A one-dimensional cluster ABC with contact forces

The real line holds one particle A of mass 1, one particle B of mass 2 and one particle C of mass 3. H = Σpᵢ²/2mᵢ + Σgᵢⱼδ(xᵢ − xⱼ) over three pairs (ħ = 1), where g(AB) = 1, g(AC) = −4 and g(BC) = −1. Is ABC stable, and where is the bottom E of its spectrum?

Decimal bounds, including those on the margin of stability, are rounded outwards (lower ones down, upper ones up). Percentages come from the printed bounds.

A pair of reduced mass μ has the cusp exp(−κ|x|), with κ = −μg: κ(AB) = −1 × 2/3 = −2/3, κ(AC) = 4 × 3/4 = 3 and κ(BC) = 1 × 6/5 = 6/5. So AC is bound at −½ × 3 × 4 = −6 and BC is bound at −½ × 6/5 × 1 = −3/5.

Hall–Post: the internal kinetic energy is the sum of the pairs' relative ones with weights (mᵢ + mⱼ)/6, and each weight divides that pair's energy. Dropping the AB repulsion leaves E ≥ −6/(2/3) − (3/5)/(5/6) = −243/25 = −9.7200.

Barta: E is at least the least Hψ/ψ of any positive ψ. The product ψ of the three cusps cancels every δ, and decays in each gap at the rate a = Σκ of the pairs spanning it. With vᵢ = −∂ᵢ ln ψ/mᵢ, the three orderings up to reflection have
ordering | a | v | Hψ/ψ = −Σ½mv² | probability
ABC | 7/3, 21/5 | −7/3, −14/15, 7/5 | −49/18 − 196/225 − 147/50 = −98/15 | 4/53
ACB | 7/3, 8/15 | −7/3, 3/5, 4/15 | −49/18 − 27/50 − 16/225 = −10/3 | 63/106
BAC | 8/15, 21/5 | −4/15, −11/3, 7/5 | −16/225 − 121/18 − 147/50 = −146/15 | 35/106
The least value, in BAC, proves E ≥ −146/15 ≥ −9.7334. The probabilities go as 1/Πa, and averaging gives E ≤ −4522/795 ≤ −5.6880.

The v need not be a gradient. Squaring ∂ᵢ + mᵢvᵢ proves E ≥ −max Σ½mv² whenever the separation speeds of two neighbours, before and after their exchange, add up to at least −2g: −2 for AB, 8 for AC and 2 for BC. The optimum rounds to this, with v reversed and negated in mirror images.
ordering | v | Σ½mv²
ABC | −1.93, −1.13, 1.4 | 6.07935
ACB | −3.14, 0.84, 0.31 | 6.0843
BAC | −0.14, −2.94, 1.08 | 6.091
In ACB, for instance, AC has 3.98 + 4.02 = 8 with CAB and CB has −0.53 + 2.53 = 2 with ABC. Hence E ≥ −6.091.

For an upper bound, let the rate in a gap depend freely on the two groups that it separates: a = 3 for A–BC, 0.01 for B–AC and 3 for C–AB.
ordering | probability, rounded to sum to 1 | v | Σ½mv² | contacts Σga
ABC | 0.0016 | −3, 0, 1 | 6.000 | 3 − 3 = 0
ACB | 0.4992 | −3, 299/300, 0.005 | 5.990 | −12 − 0.01 = −12.01
BAC | 0.4992 | −0.005, −2.99, 1 | 5.970 | 0.01 − 12 = −11.99
The unrounded entries give E ≤ −5.9999, and sums of 3, 8 and 24 such functions give −6.0000, −6.0167 and −6.0270 (0.53 s).

Against E ≤ −6.0270, relative gaps are 61% for Hall–Post, 61% for Barta and 1.0% for the unrounded v, whose bound is −6.0871 (6 ms). Dropping the AB repulsion lowers that to −6.660. Uncertified, the optimum's multipliers (and the trial state) give probability 0.472 (0.496) to ACB, 0.459 (0.459) to BAC and 0.069 (0.045) to ABC, while ⟨δ⟩ is 0.27 (0.23) for AB, 2.97 (2.98) for AC and 0.58 (0.34) for BC.

Thresholds are −6 for B + AC, −3/5 for A + BC and 0 for C + AB. So ABC is stable, by at least 0.0270 and at most 0.0871, against B + AC.